Is the CCSD density matrix that of any state? Singlet o-benzyne (C₆H₄) with C4–H2 and C5–H3 at 1.8 Å, (8e, 8o)

The model geometry, chosen for the singlet, is planar C2v, with these bond lengths in Å: C1–C2 1.27; C1–C6, C2–C3 1.36; C3–C4, C5–C6 1.41; C4–C5 1.39; C3–H1, C6–H4 1.08; C4–H2, C5–H3 1.08. Angles: C5–C4–C3 123°, H2–C4–C3 118°, H1–C3–C4 123°. From there C4–H2 and C5–H3 are set to 1.8 Å, the pieces moving rigidly. H is the Coulomb Hamiltonian of 8 electrons in the 8 natural orbitals of a ¹A₁ CASSCF/6-31G solution, with 16 inner orbitals (8 a₁, 1 a₂, 1 b₁, 6 b₂) kept full. This finite model is defined by its integrals in double precision, and its lower bounds say nothing about the continuum.

Orbitals (C2v labels; main atomic weights):
1 (a₁): σ(C4–C5); C4/C5 2p 64%, C4/C5 2s 33%
2 (b₁): π(C4–C5); C4/C5 2p 86%
3 (a₁): σ(C4–H2, C5–H3); C4/C5 2p 48%, H2/H3 1s 43%
4 (b₂): σ(C4–H2, C5–H3); H2/H3 1s 54%, C4/C5 2p 32%
5 (a₁): σ*(C4–H2, C5–H3); H2/H3 1s 56%, C4/C5 2p 34%
6 (b₂): σ*(C4–H2, C5–H3); H2/H3 1s 45%, C4/C5 2p 35%
7 (a₂): π*(C4–C5); C4/C5 2p 84%, C1/C2/C3/C6 2p 14%
8 (b₂): σ*(C4–C5); C4/C5 2p 61%, C4/C5 2s 36%

The determinant Φ with occupations |22220000⟩ lies at −229.0418 hartree. E is H's lowest singlet eigenvalue, in millihartree (mEh) from there, and −E will be called the correlation energy. Which positivity conditions do the CCSD moments break, and does that take the CCSD energy below E?

Energy bounds are rounded outwards (lower ones down, upper ones up), and the Hartree–Fock, MP2, CCSD and CCSD(T) energies towards E. The bounds' gaps, and the percentages that follow, come from the printed numbers.

⟨H⟩ is linear in the one- and two-electron density matrices (the moments), so its minimum under conditions that every state obeys is a lower bound, here certified in interval arithmetic. The minimizing moments are called the optimum. With annihilators a, occupations n = a†a and their total N, ⟨B†B⟩ ≥ 0 for any linear combination B of monomials aa (D), a†a† (Q) or a†a (G). For aaa (T1) or a†aa (T2), the three-electron terms cancel in ⟨B†B + BB†⟩ ≥ 0. The moments are spin-invariant, and obey the sum rules ⟨X(N − 8)⟩ = ⟨XS_z⟩ = 0 for X = 1 or a†a.

Full CI (480 ¹A₁ functions) gives a state Ψ with the leading weights |22220000⟩ 0.838, |22111100⟩ 0.057, |22202000⟩ 0.022, |22022000⟩ 0.015, |22200200⟩ 0.014, |20220020⟩ 0.013. Ψ proves E ≤ −148.871 and is numerically exact, so a lower bound's gap to that is its own slack. MP2, CCSD (iterated from the CISD amplitudes) and CCSD(T) are floating-point values for the same H, on the restricted Hartree–Fock solution that Φ relaxes to. Its HOMO–LUMO gap is 0.53 hartree. In mEh from Φ, it lies at −0.016, MP2 at −100.013, CCSD at −147.626 and CCSD(T) at −148.420.

The CCSD moments are symmetrized matrix elements between its left (Λ) and right states. They obey the sum rules and give its energy, but since the two states differ, squares need not be positive. Like the optima, they are uncertified. In this selection, n with no arrow counts both spins, and S is an orbital's spin.
rounded mean of | Ψ | CCSD | DQG+T1+T2 | DQG
n₁ | 1.979 | 1.980 | 1.979 | 1.975
n₂ | 1.949 | 1.950 | 1.948 | 1.930
n₃ | 1.875 | 1.877 | 1.874 | 1.872
n₄ | 1.852 | 1.856 | 1.851 | 1.841
n₅ | 0.150 | 0.147 | 0.152 | 0.168
n₆ | 0.123 | 0.122 | 0.124 | 0.126
n₇ | 0.050 | 0.050 | 0.052 | 0.064
n₈ | 0.020 | 0.019 | 0.020 | 0.023
a†₅↑a†₅↓a₄↓a₄↑ | −0.146 | −0.146 | −0.147 | −0.164
a†₅↑a†₅↓a₃↓a₃↑ | −0.125 | −0.122 | −0.125 | −0.117
a†₇↑a†₇↓a₂↓a₂↑ | −0.123 | −0.123 | −0.124 | −0.133
S₃·S₄ | −0.044 | −0.046 | −0.044 | −0.045
S₃·S₅ | −0.007 | −0.007 | −0.007 | −0.014

An eigenvalue is the least value of a condition's mean square over B with coefficients of norm 1. For the CCSD moments:
condition | eigenvalue | its operator B
D | −0.00039 | 0.87 a₆↓a₆↑ − 0.42 a₇↓a₇↑ + 0.13 a₈↓a₆↑ − 0.13 a₈↑a₆↓ + 0.11 a₄↓a₄↑ + …
Q | −0.00035 | 0.86 a†₃↑a†₃↓ − 0.38 a†₂↑a†₂↓ − 0.19 a†₁↑a†₃↓ + 0.19 a†₁↓a†₃↑ + 0.12 a†₅↑a†₅↓ + …
G | −0.00079 | 0.50 a†₃↑a₆↑ + 0.50 a†₃↓a₆↓ − 0.33 a†₄↑a₅↑ − 0.33 a†₄↓a₅↓ − 0.32 a†₂↑a₇↑ + …
T1 | above −10⁻⁵ | –
T2 | −0.0016 | 0.34 n₆↑a₄↑ + 0.34 n₅↓a₄↑ + 0.31 n₆↓a₄↑ + 0.27 n₅↑a₄↑ − 0.22 a†₆↓a₅↓a₃↑ + …

CCSD violates D, for example on orbitals 1 [σ(C4–C5)], 2 [π(C4–C5)] and 7 [π*(C4–C5)]. Take B₁ = a₁↓a₁↑, B₂ = a₂↓a₂↑ and B₃ = a₇↓a₇↑.
rounded mean of | Ψ | CCSD
B₁†B₁ = n₁↑n₁↓ | 0.98374 | 0.98422
B₂†B₂ = n₂↑n₂↓ | 0.96570 | 0.96590
B₃†B₃ = n₇↑n₇↓ | 0.01614 | 0.01581
B₁†B₂ = a†₁↑a†₁↓a₂↓a₂↑ | 0.00271 | 0.00272
B₁†B₃ = a†₁↑a†₁↓a₇↓a₇↑ | −0.01313 | −0.01301
B₂†B₃ = a†₂↑a†₂↓a₇↓a₇↑ | −0.12323 | −0.12336
For B = B₁ + 7B₂ + 54B₃, the last column gives ⟨B†B⟩ = 0.98422 + 49×0.96590 + 2916×0.01581 + 14×0.00272 − 108×0.01301 − 756×0.12336 = −0.21188, against 0.82530 in Ψ.

CCSD violates Q, for example on orbitals 1 [σ(C4–C5)], 2 [π(C4–C5)] and 7 [π*(C4–C5)]. Take B₁ = a†₇↑a†₇↓, B₂ = a†₂↑a†₂↓ and B₃ = a†₁↑a†₁↓.
rounded mean of | Ψ | CCSD
B₁†B₁ = (1−n₇↑)(1−n₇↓) = 1 − n₇↑ − n₇↓ + n₇↑n₇↓ | 0.96583 | 0.96602
B₂†B₂ = (1−n₂↑)(1−n₂↓) = 1 − n₂↑ − n₂↓ + n₂↑n₂↓ | 0.01627 | 0.01593
B₃†B₃ = (1−n₁↑)(1−n₁↓) = 1 − n₁↑ − n₁↓ + n₁↑n₁↓ | 0.00444 | 0.00422
B₁†B₂ = a₇↓a₇↑a†₂↑a†₂↓ = a†₂↑a†₂↓a₇↓a₇↑ | −0.12323 | −0.12336
B₁†B₃ = a₇↓a₇↑a†₁↑a†₁↓ = a†₁↑a†₁↓a₇↓a₇↑ | −0.01313 | −0.01301
B₂†B₃ = a₂↓a₂↑a†₁↑a†₁↓ = a†₁↑a†₁↓a₂↓a₂↑ | 0.00271 | 0.00272
For B = B₁ + 8B₂ − 2B₃, the last column gives ⟨B†B⟩ = 0.96602 + 64×0.01593 + 4×0.00422 − 16×0.12336 + 4×0.01301 − 32×0.00272 = −0.00634, against 0.01899 in Ψ.

CCSD violates G, for example on orbitals 3, 4 [σ(C4–H2, C5–H3)] and 5, 6 [σ*(C4–H2, C5–H3)]. Take B₁ = a†₆↑a₄↓, B₂ = a†₅↑a₃↓ and B₃ = a†₄↑a₆↓.
rounded mean of | Ψ | CCSD
B₁†B₁ = n₄↓(1−n₆↑) = n₄↓ − n₄↓n₆↑ | 0.89634 | 0.89523
B₂†B₂ = n₃↓(1−n₅↑) = n₃↓ − n₃↓n₅↑ | 0.89528 | 0.89423
B₃†B₃ = (1−n₄↑)n₆↓ = n₆↓ − n₄↑n₆↓ | 0.03182 | 0.02824
B₁†B₂ = a†₄↓a₆↑a†₅↑a₃↓ = −a†₄↓a†₅↑a₆↑a₃↓ | −0.02763 | −0.02876
B₁†B₃ = a†₄↓a₆↑a†₄↑a₆↓ = −a†₄↑a†₄↓a₆↓a₆↑ | 0.12009 | 0.11721
B₂†B₃ = a†₃↓a₅↑a†₄↑a₆↓ = a†₃↓a†₄↑a₆↓a₅↑ | −0.11191 | −0.11134
For B = B₁ − B₂ − 8B₃, the last column gives ⟨B†B⟩ = 0.89523 + 0.89423 + 64×0.02824 + 2×0.02876 − 16×0.11721 − 16×0.11134 = −0.00246, against 0.17136 in Ψ.

The lower bounds L are:
conditions | L | gap over −E | seconds
DQ | −1244.429 | 736% | 0.1
DQG | −161.541 | 8.5% | 0.3
DQG+T1 | −153.263 | 3.0% | 0.4
DQG+T1+T2 | −149.536 | 0.45% | 1.9
Each comes with an identity ⟨H⟩ − L = a sum of squares, which holds for any moments that obey the sum rules. Split by condition, the certificates found give, in mEh:
certificate | moments | D | Q | G | T1 | T2 | rounding | ⟨H⟩ − L
DQ | Ψ | 540.556 | 555.001 | – | – | – | 0.001 | 1095.558
DQ | CCSD | 541.420 | 555.384 | – | – | – | −0.001 | 1096.803
DQG | Ψ | 1.165 | 1.969 | 9.536 | – | – | 0.000 | 12.670
DQG | CCSD | 1.097 | 1.933 | 10.886 | – | – | −0.001 | 13.915
DQG+T1 | Ψ | 0.217 | 0.067 | 2.184 | 1.923 | – | 0.001 | 4.392
DQG+T1 | CCSD | 0.083 | 0.024 | 3.557 | 1.974 | – | −0.001 | 5.637
DQG+T1+T2 | Ψ | 0.004 | 0.013 | 0.290 | 0.001 | 0.355 | 0.002 | 0.665
DQG+T1+T2 | CCSD | 0.006 | 0.006 | 0.930 | 0.002 | 0.966 | 0.000 | 1.910

CCSD is at least 1.245 mEh above E (about 0.84% of −E), although no state has its moments. CCSD(T) is at least 0.451 mEh above E (about 0.30% of −E). MP2 is at least 48.858 mEh above E (about 33% of −E).